Delsarte–Yudin bounds for 109 particles on the sphere S² with the soft-core repulsion 1/(1 + (r/0.6)³)

N = 109 classical particles lie on the unit sphere in ℝ³, and r is the chord between two. The energy E sums 1/(1 + (r/0.6)³) over all 5886 pairs, and E₀ is its minimum. Particles may coincide.

Bounds are rounded outwards (lower ones down, upper ones up). Gaps and the slack on the trial come from the printed bounds.

Write 1/(1 + (r/0.6)³) as f(t), with t = x·y = 1 − r²/2. The zonal polynomials of S² are P₁ = t, P₂ = (3t² − 1)/2, P₃ = (5t³ − 3t)/2, P₄ = (35t⁴ − 30t² + 3)/8, P₅ = (63t⁵ − 70t³ + 15t)/8, … By the addition theorem, each structure factor S_k = 1 + (2/109) Σ_pairs P_k(t) is a sum of squares. For h = Σ c_k P_k,
E = 5940.5 c₀ − 54.5 h(1) + Σ_pairs (f − h) + 54.5 Σ_(k≥1) c_k S_k,
so E₀ ≥ 5940.5 c₀ − 54.5 h(1) if h ≤ f and c₁, c₂, … ≥ 0. Numerically f = 0.164 + 0.281 P₁ + 0.253 P₂ + 0.179 P₃ + 0.106 P₄ + 0.0521 P₅ + 0.0178 P₆ − 0.000683 P₇ − 0.00864 P₈ − 0.0106 P₉ + … The negative P₇ term rules out h = f.

Linear programs find h, and interval arithmetic proves h ≤ f. The dual optimum (uncertified) gives a particle w partners at each contact point t, and its first negative S_k shows the least degree worth trying next.
degree | t (w) with w ≥ 0.01 | f(t) | lower bound | next S_k ≤ −0.002 (k ≤ 30) | seconds
1 | −0.009 (108) | 0.07 | 412 | S₂ = −53 | 0.05
2 | −1 (27), 0.321 (81) | 0.026, 0.12 | 568 | S₃ = −58 | 0.08
3 | −0.581 (54), 0.562 (54) | 0.037, 0.209 | 723 | S₄ = −40 | 0.05
4 | −1 (12), −0.297 (55.3), 0.674 (40.7) | 0.026, 0.049, 0.291 | 809.8 | S₅ = −43 | 0.07
5 | −0.777 (30), −0.01 (48), 0.757 (30.1) | 0.031, 0.07, 0.389 | 872.2 | S₆ = −33 | 0.07
7 | −0.913 (12.3), −0.53 (28.8), 0.084 (35.8), 0.685 (27.1), 1 (4) | 0.028, 0.039, 0.08, 0.302, 1 | 897.77 | S₁₀ = −11 | 0.05
10 | −1 (2.6), −0.85 (12.7), −0.497 (26.8), 0.094 (35), 0.687 (26.9), 1 (3.9) | 0.026, 0.029, 0.04, 0.081, 0.304, 1 | 897.85 | S₁₁ = −15 | 0.1
14 | −0.975 (6.1), …, −0.058 (21), 0.168 (18.6), 0.682 (26.9), 1 (4.1) | 0.027, …, 0.066, 0.091, 0.299, 1 | 898.13 | S₂₀ = −0.43 | 0.08
30 | −0.976 (6), …, −0.001 (7), 0.171 (17.4), 0.682 (27), 1 (4.1) | 0.027, …, 0.071, 0.092, 0.299, 1 | 898.14 | – | 0.2

The best of 300 descents puts the particles on 24 sites, to within r = 0.02: 13 sites holding 5 and 11 sites holding 4. Between sites t runs from −0.987 to 0.795. Its S_k start 0.00020, 0.0018, 0.0040, 0.0081, 0.028, 0.12, 0.36, 13, 17. Its verified energy gives 898.14 ≤ E₀ ≤ 899.75. Random positions average 965.39, so the correlation energy (the amount that the upper bound saves) is 65.64. Relative to the correlation energy, the gap is 743% at degree 1, 505% at 2, 269% at 3, 137% at 4, 42% at 5, 3.0% at 7, 2.9% at 10, 2.5% at 14 and 2.5% at 30.

A short certificate is exactly
h = 0.160298 + 0.2716 P₁ + 0.24035 P₂ + 0.16615 P₃ + 0.09582 P₄ + 0.04565 P₅ + 0.01655 P₆ + 0.00358 P₇,
with h ≤ f proved on 38 subintervals. It has h(1) = 0.999998 against f(1) = 1, so E₀ ≥ 897.75. Its slack on the trial is 2.00. From unrounded values, the S_k supply 17.7% of that, including S₄ (2.1%), S₅ (3.5%), S₆ (5.4%) and S₇ (3.6%). The table shares out the rest, assigning the trial's pairs to the nearest local minimum of f − h.
t | P₁, P₂, P₃, P₄, P₅, P₆, P₇ | f | h | pairs | share of slack
−0.913 | −0.913, 0.75, −0.533, 0.289, −0.048, −0.16, 0.312 | 0.028053 | 0.028053 | 759 | 2.2%
−0.531 | −0.531, −0.077, 0.422, −0.335, −0.018, 0.296, −0.277 | 0.038751 | 0.038741 | 1495 | 4.2%
0.084 | 0.084, −0.489, −0.125, 0.349, 0.152, −0.267, −0.172 | 0.080129 | 0.080127 | 2040 | 21.5%
0.685 | 0.685, 0.204, −0.224, −0.421, −0.34, −0.076, 0.195 | 0.301656 | 0.301651 | 1396 | 54.4%
1 | 1, 1, 1, 1, 1, 1, 1 | 1.000000 | 0.999998 | 196 | under 0.1%

The same h gives E₀ ≥ 0.080149N² − 0.499999N for every N.
N | lower | trial's sites × occupancy | upper
107 | 864.12 | 9×5 + 14×4 + 2×3 | 866.56
108 | 880.85 | 8×5 + 17×4 | 883.24
109 | 897.75 | 13×5 + 11×4 | 899.75
110 | 914.80 | 12×5 + 12×4 + 1×2 | 917.34
111 | 932.01 | 12×5 + 12×4 + 1×3 | 934.63

Must particles come close? If all pairs have r ≥ r₀, h ≤ f is only needed there, and degree 30 gives E ≥ 898.32 for r₀ = 0.02, E ≥ 899.18 for r₀ = 0.05 and E ≥ 902.13 for r₀ = 0.1. The last exceeds the upper bound, so every ground state has a pair with r < 0.1.